Where Temple's bound loses for ¹Σ⁺, ³Σ⁺ and ³Π in Be₂H⁷⁺ (line, R = 0.5 bohr)

Two electrons move in the continuum around fixed nuclei: Be(1), Be(2) and H lie on a line in that order, with spacing R, where R = 0.5. In atomic units Ĥ = h₁ + h₂ + 1/r₁₂, with h = −∇²/2 − 4/r_Be(1) − 4/r_Be(2) − 1/r_H. Energies omit the nuclear repulsion, 4/0.5 + 16/0.5 + 4/1 = 44. The point group is C∞v, of whose rotations about the z axis only multiples of 45° are used to sort the states. In each of the sectors ¹Σ⁺ (totally symmetric), ³Σ⁺ and ³Π (transforming like x), the levels are E₀ ≤ E₁ ≤ …, with each multiplet counted once. How is a trial function's residual spread over kinetic energy, and what does weighting it gain?

Bounds are rounded outwards (lower ones and ρ down, upper ones up), and gaps and percentages come from the printed numbers. Gaps, w and w·m are rounded up, and shares of ‖r‖² down.

Certified lower bounds on the levels of h include −19.089 (1σ), −12.330 (2σ), −7.970 (1π), −6.937 (3σ), −5.273 (4σ), −4.564 (2π) and −3.855 (3π). Their sums bound the levels of Ĥ, as the repulsion is positive. Bazley's projection, 1/r₁₂ ≥ (Q r₁₂ Q)⁻¹ with Q spanned by the pairs of 37 orbitals, restores part of it:

sector | some low configurations without repulsion | Bazley's E₀ ≥ | Bazley's E₁ ≥
¹Σ⁺ | (1σ)² −38.178, 1σ 2σ −31.419, 1σ 3σ −26.026 | −35.803 | −29.038
³Σ⁺ | 1σ 2σ −31.419, 1σ 3σ −26.026, 1σ 4σ −24.362 | −29.886 | −24.960
³Π | 1σ 1π −27.059, 1σ 2π −23.653, 1σ 3π −22.944 | −25.740 | −22.753

For a normalized ψ of K symmetrized correlated Gaussians, λ = ⟨Ĥ⟩ is an upper bound and r = (Ĥ − λ)ψ is the residual. If λ < ρ ≤ E₁, then (Ĥ − E₀)(Ĥ − ρ) ≥ 0, which gives Temple's E₀ ≥ λ − ‖r‖²/(ρ − λ). Even with half its kinetic energy, h is certified to stay above −28. So with T the electrons' kinetic energy and any s > 0, Ĥ + c ≥ (T + s)/2 for c = 56 + s/2. Dividing the product by Ĥ + c discounts the residual's short wavelengths, and gives the weighted bound E₀ ≥ λ − μ(ρ + c)/(ρ − λ) for a certified μ ≥ 2⟨r|(T + s)⁻¹|r⟩. Both norms are rounded up far enough to cover the rounding of λ.

Both norms come from m(t) = ⟨r|exp(−tT)|r⟩, in which kinetic energies above about 1/t are damped: ‖r‖² = m(0), and μ must be at least 2∫exp(−st)m(t)dt over t > 0. That integrand is convex, so trapezoids overestimate it, and any μ ≥ Σ w·m will do. The weight w is exp(−st) times the lengths of the intervals beside t, with 2/s for the unbounded one. Each sector's first table has m for several bases, and that sum for the largest, all rounded up. Its second compares some smaller bases' gaps with their error, estimated by the height δ of their λ above the best one.

¹Σ⁺ has ρ = −29.038, s = 10 and c = 61:

t | m, K = 16 | m, K = 64 | m, K = 256 | w | w·m
0 | 55.9 | 11.4 | 1.69 | 2.00×10⁻⁷ | 3.38×10⁻⁷
2×10⁻⁷ | not computed | not computed | 0.182 | 1.00×10⁻⁶ | 1.82×10⁻⁷
1×10⁻⁶ | not computed | not computed | 0.0618 | 4.80×10⁻⁶ | 2.97×10⁻⁷
5×10⁻⁶ | not computed | 2.50 | 0.0204 | 1.90×10⁻⁵ | 3.88×10⁻⁷
2×10⁻⁵ | not computed | 1.08 | 0.00711 | 9.50×10⁻⁵ | 6.76×10⁻⁷
0.0001 | 14.2 | 0.352 | 0.00220 | 0.000480 | 1.06×10⁻⁶
0.0005 | 4.82 | 0.0939 | 0.000684 | 0.00190 | 1.30×10⁻⁶
0.002 | 1.75 | 0.0295 | 0.000208 | 0.00932 | 1.94×10⁻⁶
0.01 | 0.391 | 0.00530 | 3.07×10⁻⁵ | 0.0435 | 1.34×10⁻⁶
0.05 | 0.0504 | 0.000468 | 2.34×10⁻⁶ | 0.116 | 2.72×10⁻⁷
0.2 | 0.00476 | 5.36×10⁻⁵ | 2.40×10⁻⁷ | 0.0474 | 1.14×10⁻⁸

The sum is at most 7.81×10⁻⁶. With μ = 7.81×10⁻⁶ and λ = −35.6341695 the gap is 7.81×10⁻⁶·31.962/6.5961695 ≤ 0.0000379, against Temple's 1.69/6.5961695 ≤ 0.257. So E₀ ∈ [−35.6342074, −35.6341695].

K | λ | δ | ‖r‖² | μ | Temple gap/δ | weighted gap/δ
4 | −35.222 | 0.412 | 159 | 0.858 | 62 | 11
8 | −35.505 | 0.129 | 91.8 | 0.256 | 110 | 9.8
16 | −35.609 | 0.0252 | 55.9 | 0.0610 | 338 | 12
32 | −35.6304 | 0.00377 | 29.0 | 0.00975 | 1167 | 13
64 | −35.63376 | 0.000410 | 11.4 | 0.00112 | 4216 | 13

³Σ⁺ has ρ = −24.96, s = 10 and c = 61:

t | m, K = 16 | m, K = 64 | m, K = 256 | w | w·m
0 | 64.4 | 14.8 | 1.99 | 1.00×10⁻⁶ | 1.99×10⁻⁶
1×10⁻⁶ | not computed | not computed | 0.0864 | 5.00×10⁻⁶ | 4.32×10⁻⁷
5×10⁻⁶ | not computed | 3.93 | 0.0315 | 1.90×10⁻⁵ | 5.99×10⁻⁷
2×10⁻⁵ | not computed | 1.29 | 0.0119 | 9.50×10⁻⁵ | 1.14×10⁻⁶
0.0001 | 19.3 | 0.379 | 0.00348 | 0.000480 | 1.68×10⁻⁶
0.0005 | 6.19 | 0.126 | 0.00110 | 0.00190 | 2.09×10⁻⁶
0.002 | 2.20 | 0.0421 | 0.000355 | 0.00932 | 3.31×10⁻⁶
0.01 | 0.526 | 0.00663 | 6.29×10⁻⁵ | 0.0435 | 2.74×10⁻⁶
0.05 | 0.0612 | 0.000589 | 4.93×10⁻⁶ | 0.116 | 5.72×10⁻⁷
0.2 | 0.00437 | 7.94×10⁻⁵ | 3.56×10⁻⁷ | 0.0474 | 1.69×10⁻⁸

The sum is at most 1.46×10⁻⁵. With μ = 1.47×10⁻⁵ and λ = −29.852897 the gap is 1.47×10⁻⁵·36.04/4.892897 ≤ 0.000109, against Temple's 1.99/4.892897 ≤ 0.407. So E₀ ∈ [−29.853006, −29.852897].

K | λ | δ | ‖r‖² | μ | Temple gap/δ | weighted gap/δ
2 | −28.251 | 1.60 | 207 | 2.60 | 39 | 18
4 | −29.312 | 0.541 | 173 | 1.05 | 73 | 16
8 | −29.664 | 0.189 | 117 | 0.389 | 132 | 16
16 | −29.818 | 0.0349 | 64.4 | 0.0783 | 380 | 17
32 | −29.8473 | 0.00560 | 32.9 | 0.0133 | 1202 | 18

³Π has ρ = −22.753, s = 10 and c = 61 (its Gaussians also reach ³Φ, which Bazley's bound puts above −21.068):

t | m, K = 16 | m, K = 64 | m, K = 256 | w | w·m
0 | 30.8 | 6.80 | 1.88 | 1.00×10⁻⁶ | 1.88×10⁻⁶
1×10⁻⁶ | not computed | not computed | 0.205 | 5.00×10⁻⁶ | 1.03×10⁻⁶
5×10⁻⁶ | not computed | not computed | 0.0629 | 1.90×10⁻⁵ | 1.20×10⁻⁶
2×10⁻⁵ | not computed | 0.516 | 0.0262 | 9.50×10⁻⁵ | 2.49×10⁻⁶
0.0001 | 7.87 | 0.213 | 0.0106 | 0.000480 | 5.09×10⁻⁶
0.0005 | 2.28 | 0.0862 | 0.00417 | 0.00190 | 7.93×10⁻⁶
0.002 | 0.981 | 0.0327 | 0.00162 | 0.00932 | 1.51×10⁻⁵
0.01 | 0.326 | 0.00714 | 0.000356 | 0.0435 | 1.55×10⁻⁵
0.05 | 0.0391 | 0.000845 | 3.94×10⁻⁵ | 0.116 | 4.58×10⁻⁶
0.2 | 0.00228 | 9.51×10⁻⁵ | 3.22×10⁻⁶ | 0.0474 | 1.53×10⁻⁷

The sum is at most 5.50×10⁻⁵. With μ = 5.50×10⁻⁵ and λ = −25.707311 the gap is 5.50×10⁻⁵·38.247/2.954311 ≤ 0.000713, against Temple's 1.88/2.954311 ≤ 0.637. So E₀ ∈ [−25.708024, −25.707311].

K | λ | δ | ‖r‖² | μ | Temple gap/δ | weighted gap/δ
2 | −24.634 | 1.07 | 98.3 | 1.60 | 49 | 30
4 | −25.360 | 0.347 | 90.2 | 0.639 | 100 | 27
8 | −25.616 | 0.0913 | 65.8 | 0.180 | 252 | 26
16 | −25.687 | 0.0203 | 30.8 | 0.0392 | 517 | 25
32 | −25.7046 | 0.00271 | 16.8 | 0.00641 | 2100 | 31

At most 2.72 m(t) of ‖r‖² can lie at kinetic energies T < 1/t, so the rest lies higher. That share is shown for the largest basis, using a lower bound on its ‖r‖². The table also gives the factors by which the error and the two norms fall as K grows, and the enclosure's width relative to the ionization energy (the ion's ground energy, from a separate trial function, less this level's upper bound: −19.087 + 35.634 = 16.547 for ¹Σ⁺, −19.087 + 29.852 = 10.765 for ³Σ⁺, −19.087 + 25.707 = 6.620 for ³Π).

sector | share of ‖r‖² | K | δ falls by | μ by | ‖r‖² by | width | seconds for the largest basis
¹Σ⁺ | 1 − 2.72·0.182/1.68 ≥ 70% at T > 5000000 | 16 → 64 | 61 | 54 | 4.9 | 0.00023% | 55
³Σ⁺ | 1 − 2.72·0.0864/1.98 ≥ 88% at T > 1000000 | 8 → 32 | 34 | 29 | 3.6 | 0.0010% | 53
³Π | 1 − 2.72·0.205/1.85 ≥ 69% at T > 1000000 | 8 → 32 | 34 | 28 | 3.9 | 0.011% | 87